Is there a gap in a qutrit chain with the moves 012 ↔ 120 and 021 ↔ 201?

Each site of an infinite chain has the states |0⟩, |1⟩, |2⟩, and H = Σhᵢ, where hᵢ acts on 3 consecutive sites as P₁ + P₂, with orthogonal projectors on
P₁: 3|012⟩ − |120⟩
P₂: 3|021⟩ − |201⟩
Bound Δ, the infimum of the positive spectrum over all finite defects and domain walls between zero-energy states.

All bounds are rounded outwards (lower ones down, upper ones up). The percentage width comes from the printed bounds, as does the percentage after “at least”, which is rounded down.

The moves conserve the counts N(1) and N(2). Up to period 3, the repeating patterns on which no term acts are 0, 1, 2, 01, 02, 12, 001, 002, 011, 022, 112 and 122.

Upper bounds. H maps a finite defect in such patterns only to other shapes and positions of it, and any positive level among these is at least Δ (z is the Bloch phase per step, tried at ±1). A search of hundreds of defects for low levels gave these examples:
- …000 2 111… and …000 20 111… form a closed class, which stays in place. On it 10H = [[9,−3], [−3,1]]. Here there is 1 zero mode, and the next level is 1.
- …000 12 000… only hops, in steps of 1. On it 10H = 10 − 3z − 3z⁻¹. At z = 1 this is 2/5.
- …1212 0 1212… and …2121 0 2121… form a closed class, which travels in steps of 2. On it 10H = [[11−3z−3z⁻¹,−3], [−3,9]]. At z = 1 the lowest level is (7 − √13)/10 ≤ 0.3395.

On 4 sites, h₁+h₂ splits the strings on which it acts into connected classes:
0012 0120 1200 (and 1 more with this spectrum): [[9,−3,0], [−3,10,−3], [0,−3,1]]/10, eigenvalues 0, 7/10, 13/10
0021 0201 (and 5 more with this spectrum): [[9,−3], [−3,1]]/10, eigenvalues 0, 1
0121 1021 1201: [[9,0,−3], [0,9,−3], [−3,−3,2]]/10, eigenvalues 0, 9/10, 11/10

On 5 sites, h₁+h₂+h₃ has these lowest classes:
00012 00120 01200 12000: [[9,−3,0,0], [−3,10,−3,0], [0,−3,10,−3], [0,0,−3,1]]/10, characteristic polynomial x(x − 1)(50x² − 100x + 41), eigenvalues 0, (10 − 3√2)/10, 1, (10 + 3√2)/10
00121 01021 01201 12001 (and 1 more with this spectrum): [[9,0,−3,0], [0,9,−3,0], [−3,−3,11,−3], [0,0,−3,1]]/10, characteristic polynomial x(10x − 9)(50x² − 105x + 46), eigenvalues 0, (21 − √73)/20, 9/10, (21 + √73)/20
00122 01202 12002 (and 4 more with this spectrum): [[9,−3,0], [−3,10,−3], [0,−3,1]]/10, eigenvalues 0, 7/10, 13/10
00212 02012 02120 20012 20120 21200: [[9,−3,0,0,0,0], [−3,10,−3,0,0,0], [0,−3,10,0,−3,0], [0,0,0,9,−3,0], [0,0,−3,−3,11,−3], [0,0,0,0,−3,1]]/10, characteristic polynomial x(10x − 7)(10x − 13)(500x³ − 1500x² + 1360x − 369), eigenvalues 0, 0.507, 7/10, 0.935, 13/10, …
01210 10210 12010 (and 2 more with this spectrum): [[9,0,−3], [0,9,−3], [−3,−3,2]]/10, eigenvalues 0, 9/10, 11/10
02121 20121 21021 21201: [[9,−3,0,0], [−3,10,0,−3], [0,0,9,−3], [0,−3,−3,2]]/10, characteristic polynomial x(x − 1)(10x² − 20x + 9), eigenvalues 0, (10 − √10)/10, 1, (10 + √10)/10

A short certificate, checked exactly, is M = 0.4{h₁,h₂} + 0.25{h₂,h₃} + 0.35{h₃,h₄} + 0.52{h₁,h₃} + 0.48{h₂,h₄} + {h₁,h₄} + ΣᵢΣ_P aᵢ(P) Pᵢ ≥ 0, where h = ΣP:
projector | a₁, a₂, a₃, a₄ | 1 − Σa
P₁ | 0.16, 0.23, 0.25, 0.19 | 0.17
P₂ | 0.24, 0.21, 0.22, 0.16 | 0.17
The anticommutators have total weight 1 at each distance up to 3, as in H², and farther terms commute and have products ≥ 0. So the translates of M add up to at most H² − 0.17H, and Δ ≥ 0.17.

Lower bounds. Let εₘ be the least nonzero level of m consecutive terms with open ends. Terms more than 2 apart commute, so their products are ≥ 0, and ‖h‖ ≤ 1. Squaring the block and adding its translates, as Knabe did, then gives Δ ≥ (mεₘ − 2²)/(m − 2), which no length below makes positive. More flexibly, a semidefinite program makes Σᵢⱼhᵢhⱼ/(m − |i − j|) − γΣhᵢ/m + Y⊗1 − 1⊗Y ≥ 0 on the block, where Y acts on the excited states of m − 1 terms, within each class of strings that they connect. Over all translates Y cancels and only distant products are missing, so H² ≥ γH and Δ ≥ γ.
m | largest matrix | εₘ ≥ | in the class of | unknowns in Y | γ | seconds
3 | 6 | 0.5065 | 00212 | 15 | 0.154 | 0.07
4 | 10 | 0.4311 | 000212 | 84 | 0.275 | 0.3
5 | 20 | 0.3974 | 0002121 | 419 | 0.3296 | 1
6 | 35 | 0.3718 | 00002121 | 1970 | 0.3317 | 9

What mattered at m = 6. Each version of that inequality is limited by a worst block state (uncertified), whose products at distance 0, 1, … add up to about the best γ, in units of its energy. With Y = 0 it has 7, 21, 24, 35, 6, 7% of its energy on successive terms, whereas Y forces equal shares.
version | % of its energy in the leading parts of h | products by distance | γ
Y = 0 | P₁: 57, P₂: 43 | 1.000, −0.374, −0.470, 0.004, ≈0, ≈0 | 0.159
no products beyond distance 2 | P₁: 76, P₂: 24 | 1.000, −0.317, −0.431 | 0.252
full | P₁: 71, P₂: 29 | 1.000, −0.247, −0.424, 0.001, 0.001, 0.0001 | 0.3317

So 0.3317 ≤ Δ ≤ 0.3395, a width of 2.3% of the upper bound. The level ε₆ exceeds Δ by at least 9.5%.